Free energy of the spin-½ Kitaev–Heisenberg model on the martini lattice at T = 6

The infinite martini lattice has sites A, B, C and D in each cell (x,y). With a bare letter meaning cell 0, the bonds of type 1 are the translates of A–B and C–D; those of type 2 are the translates of A–C and B–D(−1,0); those of type 3 are the translates of A–D(0,−1) and B–C. Each site has Pauli matrices X, Y, Z, and H is the sum of 3 XᵢXⱼ + YᵢYⱼ + ZᵢZⱼ over bonds of type 1, XᵢXⱼ + 3 YᵢYⱼ + ZᵢZⱼ over bonds of type 2 and XᵢXⱼ + YᵢYⱼ + 3 ZᵢZⱼ over bonds of type 3. Bound f = −T ln tr e^(−H/T) per site.

Bounds are rounded outwards (lower ones down, upper ones up). Gaps and their scale Δ come from the printed numbers, and Δ is rounded up.

Cover the lattice with copies of a tile of N sites. The product of their Gibbs states gives Nf ≤ −T ln tr e^(−H_tile/T) + ⟨cut bonds⟩ (Gibbs–Bogoliubov). For a lower bound, put bonds related by H's symmetries in one class, and divide each coupling in the tile by the share of its class that the tiles keep. H is then the mean of that tiling's symmetric images, and as f is concave in H, Nf is at least the scaled tile's free energy.

The tile 1 = A, 2 = B, 3 = C, 4 = D has these levels.
even number of ↓: the characteristic polynomial has the factor E⁴ − 52E² + 448, and the levels are −1 − √89, −6.411, 1 − √41, −3.302, 3.302, 6.411, 1 + √41, −1 + √89
odd number of ↓: the characteristic polynomial has the factor E⁴ − 52E² + 448, and the levels are −1 − √57, 1 − √57, −6.411, −3.302, 3.302, 6.411, −1 + √57, 1 + √57
With them unrounded, the trace is e^(1.74) + e^(1.42) + e^(1.09) + 2e^(1.07) + e^(0.90) + … ≈ 27.532, and the cut bonds average zero, so f ≤ −4.9730. Scaling 3–4 by 3 makes the trace e^(3.37) + e^(2.86) + 2e^(2.25) + e^(1.39) + e^(1) + … ≈ 76.666, so f ≥ −6.5092.

These are the bounds from the most compact tiles found, with times that leave out that search.
N | bonds kept | f ≥ | f ≤ | time
4 | 4 of 6 | −6.5092 | −4.9730 | 0.01 s
8 | 9 of 12 | −5.9252 | −5.0719 | 0.05 s

Now order the sites by y, then x, then letter. Give each a shield, a few earlier sites, and let h be its bonds to earlier sites. By strong subadditivity, f is at least the mean over sites of ⟨h⟩ − T[S(site and shield) − S(shield)]. Each term alone is at least −T ln λmax(R), where R is e^(−h/T) traced over the site.
A has the earlier neighbour D(0,−1), and R = 2.348. Its shield then grows by D(−1,0), D(1,−1), D(2,−1), D(3,−1).
B has the earlier neighbours A, D(−1,0), and R has eigenvalues 2.203, 2.801 (×2), 3.074. Its shield then grows by D(1,−1), D(2,−1), D(3,−1).
C has the earlier neighbours B, A, and R has eigenvalues 2.203, 2.801 (×2), 3.074. Its shield then grows by D(1,−1), D(−1,0), D(2,−1).
D has the earlier neighbour C, and R = 2.348. Its shield then grows by D(1,−1), D(−1,0), D(2,−1), D(3,−1).
So −(3/2) ln(2.348 × 3.074 × 3.074 × 2.348) gives f ≥ −5.93. The Markov entropy decomposition instead minimizes that mean over density matrices that agree wherever their images under H's symmetries overlap, with shields grown to k sites. Its gap to the best tiling's f ≤ −5.0719 is given relative to Δ = 1.30, the most that the best lower bound lets f lie below −T ln 2.
k | unknown averages | f ≥ | gap/Δ | time
1 | 7 | −5.4955 | 33% | 0.1 s
2 | 12 | −5.4698 | 31% | 0.1 s
3 | 69 | −5.4688 | 31% | 0.2 s
4 | 336 | −5.4491 | 29% | 0.7 s
5 | 1683 | −5.4491 | 29% | 7 s

These are some uncertified averages in the density matrices that attain those bounds, with a dash where none of them holds the sites.
average | k = 1 | k = 2 | k = 5
⟨XX⟩ on A, B | −0.379 | −0.381 | −0.367
⟨YY⟩ on A, B | −0.142 | −0.129 | −0.125
⟨XX⟩ on C, D | −0.470 | −0.473 | −0.459
⟨YY⟩ on C, D | −0.256 | −0.235 | −0.229
⟨XX⟩ on A, D(−1,0) | 0.281 | 0.072 | 0.067
⟨XX⟩ on D(0,−1), D(−1,0) | – | −0.061 | −0.012
⟨XX⟩ on C, D(1,−1) | – | 0.120 | 0.005

For comparison, the high-temperature series −T ln 2 − (33/4)T⁻¹ − (9/4)T⁻² + (529/8)T⁻³ is no bound. It is set beside the bounds on f here.
T | k = 3 ≥ | tiles ≤ | series
24 | −16.982 | −16.892 | −16.978
12 | −9.004 | −8.819 | −8.983
6 | −5.469 | −5.071 | −5.290
3 | −4.342 | −3.511 | −2.630
3/2 | −4.267 | −2.939 | 12.053